Bounds on the pair-binding energy of the Petersen graph in the attractive Hubbard model

The 10 sites have one orbital each, and the 15 bonds are 1–2–3–4–5, 1–5, 1–6, 2–7, 3–8, 4–9, 5–10, 6–8, 6–9, 7–9, 7–10 and 8–10. The Hamiltonian is H = −t Σ hᵢⱼ + U Σ nᵢ↑nᵢ↓, where hᵢⱼ = Σσ (c†ᵢσ cⱼσ + h.c.) hops along a bond. Here t = 1 and U = −1, so energies are in units of t.

E(N) is the lowest energy of this finite lattice model with N electrons and any spin. We bound Δ = E(6) + E(4) − 2E(5).

Bounds are rounded outwards (lower ones down, upper ones up, after a tiny safety margin that can shift even round values). Differences and percentages come from the printed numbers.

The one-electron levels are −3, −1 (five times) and 2 (four times), so five free electrons leave an open shell, with three in the five orbitals at −1.

energy | N = 4 | N = 5 | N = 6 | second difference
free electrons | −8.000 | −9.000 | −10.000 | 0.000
least interaction energy | −2 | −2 | −3 | −1
best determinant found (upper bounds) | −8.612 | −9.798 | −11.226 | −0.242
Lanczos vector (upper bounds) | −8.870 | −9.983 | −11.605 | −0.509

The Lanczos vectors have spins 0, 1/2 and 0. To prove Δ < 0, a lower bound on E(5) must exceed the mean of its neighbours' upper bounds, −10.2375. For each N we minimize ⟨H⟩ over moments for which ⟨A†B⟩ is a positive semidefinite matrix and ⟨A†(Σnᵢ − N)⟩ = 0, averaging over the 120 permutations of the sites that preserve H, and verify the dual solution in interval arithmetic. For N = 5 every multiplet has a member with total Sᶻ = ½, so that is fixed too. At odd N, operators that lead to an impossible sector are set to annihilate the state. Rung 0 draws A and B from 1, cᵢσ, nᵢ, nᵢ↑nᵢ↓, cᵢ↑cᵢ↓ and the spins Sᵢ, and each later rung adds a family, all together with adjoints, spin-rotated images and i ↔ j.

rung | added | most moments | seconds | E(4) ≥ | E(5) ≥ | E(6) ≥ | Δ ≥ | Δ ≤
0 | – | 23 | 0.2 | −10.001 | −11.001 | −13.001 | −3.036 | 1.527
1 | nᵢ↓cᵢ↑ on the 10 sites | 31 | 0.2 | −9.219 | −10.532 | −12.056 | −1.309 | 0.589
2 | c†ⱼ↓cᵢ↑cᵢ↓ on the 15 bonds | 56 | 0.3 | −9.205 | −10.419 | −12.048 | −1.287 | 0.363
3 | nᵢcⱼ↑ on the 15 bonds | 91 | 0.6 | −8.917 | −10.171 | −11.673 | −0.624 | −0.133
4 | c†ᵢσ cⱼσ′ and cᵢσ cⱼσ′ on the 15 bonds | 127 | 1 | −8.917 | −10.169 | −11.671 | −0.622 | −0.137
5 | c†ₖ↓cᵢ↑cᵢ↓ on the 30 pairs i, k two bonds apart | 218 | 2.4 | −8.914 | −10.133 | −11.662 | −0.610 | −0.209
6 | nᵢcₖ↑ on the 30 pairs i, k two bonds apart | 276 | 5.7 | −8.905 | −10.058 | −11.657 | −0.596 | −0.359
7 | Sᶻᵢcⱼ↑ + S⁻ᵢcⱼ↓ on the 15 bonds | 358 | 9.8 | −8.903 | −10.057 | −11.655 | −0.592 | −0.361

Rung 3 is the first to prove Δ < 0, so no chemical potential makes N = 5 the ground state. Moving one electron between two separate copies that hold 5 each lowers their total energy by 0.361 to 0.592. Rung 6 shows that the determinants' −0.242 is too high. The last brackets on the three energies are 0.033, 0.074 and 0.050 wide, which makes that on Δ 0.231 wide, or 45% of the trial states' |Δ|.

Rung 7 gives these bounds when it is told less about the sector. With only the mean number fixed, it admits an equal mixture of 4 and 6 electrons, so no list of operators could prove Δ < 0.

rung 7 with | E(4) ≥ | E(5) ≥ | E(6) ≥ | Δ ≥ | Δ ≤
no condition on Sᶻ | −8.903 | −10.283 | −11.655 | −0.592 | 0.091
only ⟨Σnᵢ⟩ = N | −8.905 | −10.283 | −11.655 | −0.594 | 0.091

These are some of the last rung's uncertified moments, with the symmetry-averaged trial states' in brackets.

moment | N = 4 | N = 5 | N = 6
⟨n₁⟩ | 0.400 (0.400) | 0.500 (0.500) | 0.600 (0.600)
Σ⟨nᵢ↑nᵢ↓⟩ | 0.968 (0.942) | 1.151 (1.066) | 1.751 (1.710)

Around other electron numbers, rung 7 gives:

N | E(N) ≥ | E(N) ≤ | Δ ≥ | trial Δ | Δ ≤
2 | −6.120 | −6.119 | – | – | –
3 | −7.250 | −7.239 | −0.545 | −0.511 | −0.489
4 | −8.903 | −8.870 | 0.433 | 0.518 | 0.584
5 | −10.057 | −9.983 | −0.592 | −0.509 | −0.361
6 | −11.655 | −11.605 | 0.353 | 0.514 | 0.614
7 | −12.800 | −12.713 | −0.602 | −0.501 | −0.327
8 | −14.373 | −14.322 | 0.336 | 0.503 | 0.605
9 | −15.508 | −15.428 | – | – | –